Searching for the best lower bound from a fixed number of operators: 3 electrons in 4 orbitals of BF⁻ at 2.25 Å

BF⁻, with its nuclei 2.25 Å apart along z. We keep 3 electrons in 4 localized ROHF/cc-pVDZ orbitals of the doublet, and freeze the other 12. Filled in the mean field: 1 = pz(F). Half filled: 2 = px(B). Empty: 3 = py(B), 4 = pz(B).

Let a_p and b_p remove an up and a down electron from orbital p, and E_pq = a_p†a_q + b_p†b_q. Then H = Σ h_pq E_pq + ½ Σ (pq|rs) (E_pq E_rs − δ_qr E_ps) is defined by these rounded integrals, with h_pq = h_qp and (pq|rs) = (qp|rs) = (rs|pq). Any others are set to zero. That can drop small repulsion integrals, apart from their mean field, which we add to h. With that and the rounding, this H is only a model of the active space. Energies are in millihartree.
h11 = −1220, h22 = −538, h33 = −549, h44 = −611, h14 = −107
(11|11) = 778, (11|22) = 237, (11|33) = 246, (11|44) = 349, (22|22) = 425, (22|33) = 404, (22|44) = 396, (33|33) = 479, (33|44) = 422, (44|44) = 474
(12|12) = 2, (13|13) = 2, (14|14) = 69, (23|23) = 23, (24|24) = 23, (34|34) = 26
(11|14) = 150, (22|14) = −46, (33|14) = −50, (44|14) = −34
(12|24) = −6, (13|34) = −6

E₀ is the lowest energy of this finite-basis H for N↑ = 2 up and N↓ = 1 down electrons. Write u_p = a_p†a_p and d_p = b_p†b_p for the occupations. ⟨H⟩ is linear in the moments, the expectation values of normal-ordered products, which make up the reduced density matrices (RDMs). As H is real, we can take the state to be real, so that a product and its adjoint have the same moment. Minimizing ⟨H⟩ over all values of the moments that meet a chosen set of necessary conditions is a semidefinite program, and gives a lower bound (the variational 2-RDM method, or bootstrap).

The N-representability conditions that we impose are:
- Sum rules: ⟨(N↑ − 2)X⟩ = ⟨(N↓ − 1)X⟩ = 0, where X is 1, a_p†a_q or b_p†b_q.
- Box bounds: a product of occupations has a moment between 0 and 1, and any other moment is within ±0.5.
- ⟨A†A⟩ ≥ 0 for each single operator A that is a product of one or two creators or annihilators.
- The square O†O has ⟨O†O⟩ ≥ 0 for every real combination O of the operators in a chosen basis, so that their moment matrix ⟨A†B⟩ is positive semidefinite. It has a block for each way of changing N↑ and N↓: a†a (with b†b and 1), a†b, b†a, aa, ba, bb, a†a†, a†b†, b†b†, a, b, a† and b†. Complete blocks give the P (pair), Q (hole pair) and G (particle–hole) conditions.

This H is small enough to diagonalize, so we do that first. To make a trial state, we take the main kets of the exact lowest state, and optimize and round their amplitudes. This trial state, which we don't normalize, gives an upper bound. In its kets, pq creates the singlet pair a_p†b_q† + a_q†b_p†, pp creates a_p†b_p†, and a lone p creates a_p†.
ψ = 200|11 2⟩ − 13|44 2⟩ − 9|14 2⟩ − 5|24 1⟩
Its energy is U ≈ −1732.797, and its correlation energy, counted from its first ket, is 4.8. The orbitals hold 1.99, 1.00, 0.00 and 0.01 electrons. By the gap we mean U minus the lower bound, and by a gain or loss a rise or fall of the lower bound. We also solve with complete blocks beforehand, and use that bound and E₀ to judge our progress and decide when to stop.

We start with the operators that act on a single orbital:
Complete blocks: a, b, a†, b†
Block a†a: 1, u1, u2, u3, u4, d1, d2, d3, d4
Block a†b: a1†b1, a2†b2, a3†b3, a4†b4
Block b†a: b1†a1, b2†a2, b3†a3, b4†a4
Block ba: b1a1, b2a2, b3a3, b4a4
Block a†b†: a1†b1†, a2†b2†, a3†b3†, a4†b4†
The bound is then −2394.

We may add 6 operators, and want the smallest gap. We first choose them greedily. At each step we look for single operators or small groups that would rule out the current minimizer, and shortlist them, mainly by cheap estimates that use ψ. We try each candidate by solving again, and keep the one that raises the bound most per operator. Those that we show or work through are picked afterwards: the winner, and a sample that favours large gains and violations. Choices are made before rounding, and ties or very near ties are broken arbitrarily. Gains, losses and computed bounds follow from the rounded gaps, so a very small gain or loss shows as zero. Moments, matrix entries, weights and other diagnostics are each rounded from unrounded values, so they can disagree in the last digits, or show as zero when small. Numbers are computed in floating point unless they are called proved. Proved bounds are rounded outwards, and the windows between them come from the printed numbers, as do percentages. By the minimizer we mean the optimal moments, taken near their analytic centre if they aren't unique.

In tables, O combines the new operators, and perhaps some already in the basis, so that its square has a negative average at the minimizer.

Steps 1 and 2, showing only what we keep:
step | gap | add | O | ⟨O†O⟩ | in ψ | gain
1 | 661 | a1†b4†, a4†b1† | a1†b1† + 0.7 a1†b4† + 0.7 a4†b1† | −2.5 | <0.01 | 619
2 | 42.1 | a1†b4 | a1†b4 + a2†b2 | −1.0 | <0.01 | 13.0

The dual solution is a certificate: it writes ⟨H⟩ as the bound plus nonnegative terms, such as weighted squares. A term's slack is its value in ψ, so the slacks add up to the gap and show where the bound, or ψ, falls short. In a tight certificate, an operator's square can therefore have a large weight only if the operator nearly annihilates ψ. A certificate's split into squares isn't unique, so squares that we quote in different places can come from different splits.

Step 3. The gap is 29.06. We try 22 candidates.
Slack in each block or other part of the certificate, leaving out any that rounds to zero: box bounds 27.4, single operators 0.1, b†a 0.1, a†b† 0.6, b 0.9.
Terms with most slack, taking at most one from each block: 12(0.5 − ⟨a3†b1†b3a4⟩) has 6; 12(0.5 − ⟨a2†b1†b2a4⟩) has 6; 8.0(0.5 + ⟨d2a1†a4⟩) has 4.0.
As a check, we then solve for each operator not yet in block a†a, with these gains: a1†a2 → 0.00; a1†a3 → 0.00; a1†a4 → 7.56; a2†a1 → 0.00; a2†a3 → 0.00; a2†a4 → 0.00; a3†a1 → 0.00; a3†a2 → 0.00; a3†a4 → 0.00; a4†a1 → 6.43; a4†a2 → 0.00; a4†a3 → 0.00; b1†b2 → 0.00; b1†b3 → 0.00; b1†b4 → 9.19; b2†b1 → 0.00; b2†b3 → 0.00; b2†b4 → 0.00; b3†b1 → 0.00; b3†b2 → 0.00; b3†b4 → 0.00; b4†b1 → 7.34; b4†b2 → 0.00; b4†b3 → 0.00.
And for each not yet in block b†a: b1†a2 → 0.00; b1†a3 → 0.00; b1†a4 → 12.46; b2†a1 → 0.00; b2†a3 → 0.00; b2†a4 → 0.00; b3†a1 → 0.00; b3†a2 → 0.00; b3†a4 → 0.00; b4†a1 → 0.71; b4†a2 → 0.00; b4†a3 → 0.00.
The best of these is also the best of our candidates. We keep b1†a4, which moves an electron from pz(B) to pz(F) and flips its spin. Since b1†a4 takes an electron from the nearly empty pz(B), it nearly annihilates ψ, and its square averages to only 0.0048 there. The new certificate has b1†a4 in the square of b1†a4 − 0.46 b1†a1 − 0.1 b4†a4 + 0.07 b3†a3 + …, with weight 86, and its cross terms with b1†a4 supply all of the coefficient −12 of ⟨a3†b1†b3a4⟩ in ⟨H⟩.

Step 4. The gap is 16.60. We try 22 candidates, and show 9.
Slack by part: box bounds 15.6, b†a 0.6, a†b† 0.4.
(a) The minimizer has ⟨d3b1†b4⟩ = 0.5 (0.00 in ψ; coefficient −88 in ⟨H⟩, counting every term with this moment), ⟨d3⟩ = 0.00, ⟨d4⟩ = 0.00 and ⟨d1d4⟩ = 0. For O = b1†b4 − d3,
⟨O†O⟩ = [⟨d4⟩ − ⟨d1d4⟩] + ⟨d3⟩ − 2⟨d3b1†b4⟩ = 0.00 + 0.00 − 1.00 = −1.00, against less than 0.01 in ψ.
Adding b1†b4 would constrain ⟨u3b1†b4⟩, ⟨d2b1†b4⟩, ⟨d3b1†b4⟩ and ⟨u2b1†b4⟩, whose box-bound terms have slack 2.6 + 2.0 + 2.0 + 1.3 = 7.9. It gains 7.97.
(b) The minimizer has ⟨d2a1†a4⟩ = −0.5 (0.00 in ψ; coefficient −92 in ⟨H⟩), ⟨u1d2⟩ = 0.00 and ⟨u4d2⟩ = 0.00. For O = b2a1 + b2a4,
⟨O†O⟩ = ⟨u1d2⟩ + ⟨u4d2⟩ + 2⟨d2a1†a4⟩ = 0.00 + 0.00 − 1.00 = −1.00, against less than 0.01 in ψ.
Adding b2a1 and b2a4 would constrain ⟨d2a1†a4⟩, whose box-bound term has slack 4.0. They gain 4.00, though neither helps alone.
Gains from other candidates: a4†a1 → 6.43; b4†b1 → 6.19; a1†b2 and a4†b2 → 4.00; a1†b3 and a4†b3 → 3.99; b3a1 and b3a4 → 3.99; b4a1 → 0.10; b3b1 and b4b3 → 4.00.
We keep b1†b4, which moves an electron from pz(B) to pz(F). Since b1†b4 takes an electron from the nearly empty pz(B), it nearly annihilates ψ, and its square averages to only 0.0046 there. The new certificate has b1†b4 in the square of u1 + 0.89 u4 + 0.58 b1†b4 − 1.63 + …, with weight 20.

Step 5. The gap is 8.63. We try 7 candidates.
Terms with most slack: 8.0(0.5 + ⟨d2a1†a4⟩) has 4.0; 8.0(0.5 + ⟨u2a1†a4⟩) has 3.7.
As a check, we then solve for each operator not yet in block a†a, with these gains: a1†a2 → 0.00; a1†a3 → 0.00; a1†a4 → 7.60; a2†a1 → 0.00; a2†a3 → 0.00; a2†a4 → 0.00; a3†a1 → 0.00; a3†a2 → 0.00; a3†a4 → 0.00; a4†a1 → 6.66; a4†a2 → 0.00; a4†a3 → 0.00; b1†b2 → 0.00; b1†b3 → 0.00; b2†b1 → 0.00; b2†b3 → 0.00; b2†b4 → 0.00; b3†b1 → 0.00; b3†b2 → 0.00; b3†b4 → 0.00; b4†b1 → 0.00; b4†b2 → 0.00; b4†b3 → 0.00.
And for each not yet in block ba: b2a1 → 0.00; b3a1 → 0.00; b4a1 → 0.08; b1a2 → 0.00; b3a2 → 0.00; b4a2 → 0.00; b1a3 → 0.00; b2a3 → 0.00; b4a3 → 0.00; b1a4 → 0.27; b2a4 → 0.00; b3a4 → 0.00.
The best of these is also the best of our candidates. We keep a1†a4, which moves an electron from pz(B) to pz(F). The new certificate has a1†a4 in the square of u2 + d2 + 0.91 a1†a4 − 0.8 d4 + …, with weight 4.4.

With 6 operators added, the bound is −1733.827 and the gap is 1.030.

Later choices can make earlier ones redundant, so we next try swaps. We take out each of the added operators in turn, try up to 20 likely others in its place, and list the best of them. For up to seven rounds we make the best swap, unless it gains very little. After the first round, a table may show only the best swap and a random sample of the others.

Swap 1. The gap is 1.030.
take out | gap without it | put in | gap then
a1†a4 | 8.63 | a4†a1 | 1.970
b1†b4 | 9.00 | b4†b1 | 2.413
a1†b4 | 13.13 | b4†a1 | 9.64
b1†a4 | 12.21 | a4†b1 | 0.939
a1†b4† | 13.10 | b4a1 | 1.028
a4†b1† | 13.41 | b1a4 | 1.130
Without b1†a4, the minimizer has ⟨a3†b1†b3a4⟩ = 0.5 (0.00 in ψ; coefficient −12 in ⟨H⟩), ⟨d1⟩ = 0.99, ⟨d3⟩ = 0.00, ⟨u3d3⟩ = 0.00 and ⟨u4d1⟩ = 0.00. For O = a3†b3 + 0.4 a4†b1,
⟨O†O⟩ = [⟨d3⟩ − ⟨u3d3⟩] + 0.16[⟨d1⟩ − ⟨u4d1⟩] − 0.8⟨a3†b1†b3a4⟩ = 0.00 + 0.16 − 0.40 = −0.24, against 0.16 in ψ.
We swap b1†a4 for a4†b1.

Swap 2. The gap is 0.939.
take out | gap without it | put in | gap then
a1†a4 | 8.61 | a4†a1 | 2.073
b1†b4 | 10.03 | b4†b1 | 2.256
a1†b4 | 12.94 | b4†a1 | 9.56
a1†b4† | 12.97 | b4a1 | 0.889
a4†b1† | 14.13 | b1a4 | 2.139
Without a1†b4†, the minimizer has ⟨a1†b4†b2a2⟩ = 0.5 (0.00 in ψ; coefficient −12 in ⟨H⟩), ⟨u1d4⟩ = 0.00 and ⟨u2d2⟩ = 0. For O = b4a1 − b2a2,
⟨O†O⟩ = ⟨u1d4⟩ + ⟨u2d2⟩ − 2⟨a1†b4†b2a2⟩ = 0.00 + 0.00 − 1.00 = −1.00, against less than 0.01 in ψ.
We swap a1†b4† for b4a1.

Swap 3. The gap is 0.889.
Slack by part: box bounds 0.01, single operators 0.03, a†a 0.06, a†b 0.36, b†a 0.04, ba 0.03, a†b† 0.36.
take out | gap without it | put in | gap then
a1†a4 | 8.58 | a4†a1 | 2.074
b1†b4 | 8.79 | b4†b1 | 2.254
a1†b4 | 13.59 | b4†a1 | 10.49
a4†b1 | 12.25 | b1†a4 | 1.028
b4a1 | 12.97 | a1†b4† | 0.939
a4†b1† | 13.62 | b1a4 | 1.609
These swaps would gain very little, if anything, so we stop.

A greedy search favours the blocks that it has already opened. So for each block that lacks more than 4 operators at the start, we also try filling it first, and using the others only once it stops gaining. In both stages we undo any last steps that gain little per operator. These are the operators picked, with the gap after each:
Block a†a first: a1†a4 → 382; b1†b4 → 88.1; b4†b1 → 53.7; a1†a2, a2†a1 and b4†b2 → 42.0.
Block a†b first: a1†b4 → 374; a1†b3 and a4†b3 → 256.3; a1†b2 and a4†b2 → 60.3; a4†b1 → 37.1.
Block b†a first: b1†a4 → 420; b4†a1 → 349; b1†a3 and b4†a3 → 336; b1†a2 and b4†a2 → 272.2.
Block aa first: we find no operator or small group in it that is worth adding.
Block ba first: b4a1 and b1a4 → 461; b3a1, b1a3, b4a3 and b3a4 → 368.
Block bb first: we find no operator or small group in it that is worth adding.
Block a†a† first: we find no operator or small group in it that is worth adding.
Block a†b† first: a1†b4† and a4†b1† → 42.1; a1†b2†, a2†b1†, a2†b4† and a4†b2† → 25.29.
Block b†b† first: we find no operator or small group in it that is worth adding.
We also try a beam search, with a tighter shortlist. It extends each basis by only its most promising candidates, and keeps the best four such bases of each size, counting those with equal gaps as one. It picks these, with the gap after each: a4†b1† → 356; a1†b4 → 41.3; b4a1 → 28.00; a4†b1 → 16.45; b1†b4 → 8.58; a1†a4 → 0.889.

We can also work downwards, by completing blocks and then repeatedly dropping the new operators that the certificate needs least, until few enough are left:
blocks completed | new operators | gap with them all | left after pruning | gap
all | 96 | 0.005 | a1†b2, a1†b3, a1†b4, a4†b1, a4†b2, a4†b3 | 37.1
We also try completing block a†a, block a†b, block b†a, block ba or block a†b†, but even that doesn't beat the greedy choice, so we don't prune them.

The best choice that we kept is a1†a4, b1†b4, a1†b4, a4†b1, b4a1 and a4†b1†, with a gap of 0.889 against the greedy 1.030. It has 4 operators in common with the greedy choice.

Completing every block, which gives all of P, Q and G, would leave a gap of 0.005. Adding the T1 and T2 conditions as well, ⟨O†O + OO†⟩ ≥ 0 for every cubic O, would leave 0.005.

For a proof in whole numbers, we take the conditions that we chose, and leave out operators or split blocks wherever that loses little. We then search for whole numbers near their sum-of-squares certificate for 20⟨H⟩, by lattice reduction and simulated annealing. Each Gram matrix Z below is given by its lower triangle. It is positive semidefinite, since in Gaussian elimination every pivot is positive, and so Σ Z_AB ⟨A†B⟩ ≥ 0.

1: 1578
u1: −1425 1383
d4: −1254 1260 1217
b1†b4: −992 915 807 642
a1†a4: 436 −504 −561 −283 371
d2: −165 33 −21 80 80 189
u2: −157 41 −13 80 80 136 122
u4: −144 85 0 86 77 61 66 116
Pivots: 1578, 96, 51, 14, 32, 31, 0.18, 18

a1†b1: 4295
a3†b3: −40 3573
a2†b2: −40 −460 3538
a1†b4: −2914 120 120 2028
a4†b4: −1663 −520 −460 1085 827
a4†b1: −48 120 120 37 −19 10
Pivots: 4295, 3573, 3478, 45, 14, 0.03

b3a3: 4614
b4a4: 520 2975
b2a2: 452 457 2360
b4a1: −120 1966 −120 1706
b1a1: 79 253 40 171 22
Pivots: 4614, 2916, 2259, 294, 0.05

a1†b1†: 18283
a4†b1†: 3952 2483
a4†b4†: 1164 215 75
a2†b2†: 0 −120 3 20
a3†b3†: −39 −120 0 8 8
Pivots: 18283, 1629, 0.07, 10, 0.26

Sum rules: (N↑ − 2)(−6196 + 955 u1 − 1760 a1†a4 + 3663 u2 + 3907 u3 + 3665 u4 + 4051 d1 − 2000 b1†b4 + 7150 d2 + 7354 d3 + 7257 d4) + (N↓ − 1)(163 − 2501 u1 − 2000 a1†a4 + 689 u2 + 869 u3 − 917 d1 − 1760 b1†b4 + 1147 d2 + 1390 d3 + 2074 d4)
Subtract the averages of all these from 20⟨H⟩. For example, these coefficients of 20⟨H⟩ split as follows:
⟨a1†a4⟩: −4280 = −136 (a†a) − 7904 (a†b†) + 3760 (sum rules)
⟨b1†b4⟩: −4280 = −1984 (a†a) − 5866 (a†b) − 430 (a†b†) + 4000 (sum rules)
⟨u1b1†b4⟩: 6000 = 1830 (a†a) + 5828 (a†b) + 342 (ba) − 2000 (sum rules)
⟨u2a1†a4⟩: −1600 = 160 (a†a) − 1760 (sum rules)
⟨d1a1†a4⟩: 6000 = 96 (a†b) + 7904 (a†b†) − 2000 (sum rules)
⟨a1†b4†b1a4⟩: 2760 = −566 (a†a) + 3326 (a†b)
⟨a1†b1†b4a4⟩: 2760 = −74 (a†b) + 506 (ba) + 2328 (a†b†)
⟨u2b1†b4⟩: −1840 = 160 (a†a) − 2000 (sum rules)
⟨a2†b1†b2a4⟩: −240 = −240 (a†b)
⟨u4b1†b4⟩: −1360 = 172 (a†a) + 38 (a†b) + 430 (a†b†) − 2000 (sum rules)
The remainder is −34676 + 18⟨u1u3⟩ + 1181⟨u1u4⟩ + 25⟨u1d2⟩ + 67⟨u1d3⟩ + 26⟨u1d4⟩ + 50⟨u2u3⟩ + 1547⟨u2d2⟩ + 37⟨u2d3⟩ + 348⟨u3u4⟩ + 61⟨u3d2⟩ + 308⟨u3d3⟩ + 314⟨u3d4⟩ + 456⟨u4d1⟩ + 648⟨u4d2⟩ + 1086⟨u4d3⟩ + 4470⟨d1d2⟩ + 4407⟨d1d3⟩ + 5085⟨d1d4⟩ + 5083⟨d2d3⟩ + 4281⟨d2d4⟩ + 4456⟨d3d4⟩, which by the box bounds is at least −34676.
So E₀ ≥ −34676/20. The computed bound was −1733.686, so this shorter proof gives up 0.114.

With the trial state, we have proved −1733.800 ≤ E₀ ≤ −1732.797, a window of 1.003, or 21% of ψ's correlation energy. Our earlier diagonalization gave E₀ ≈ −1732.803, so the lower bound is off by 0.997 and the upper by 0.006.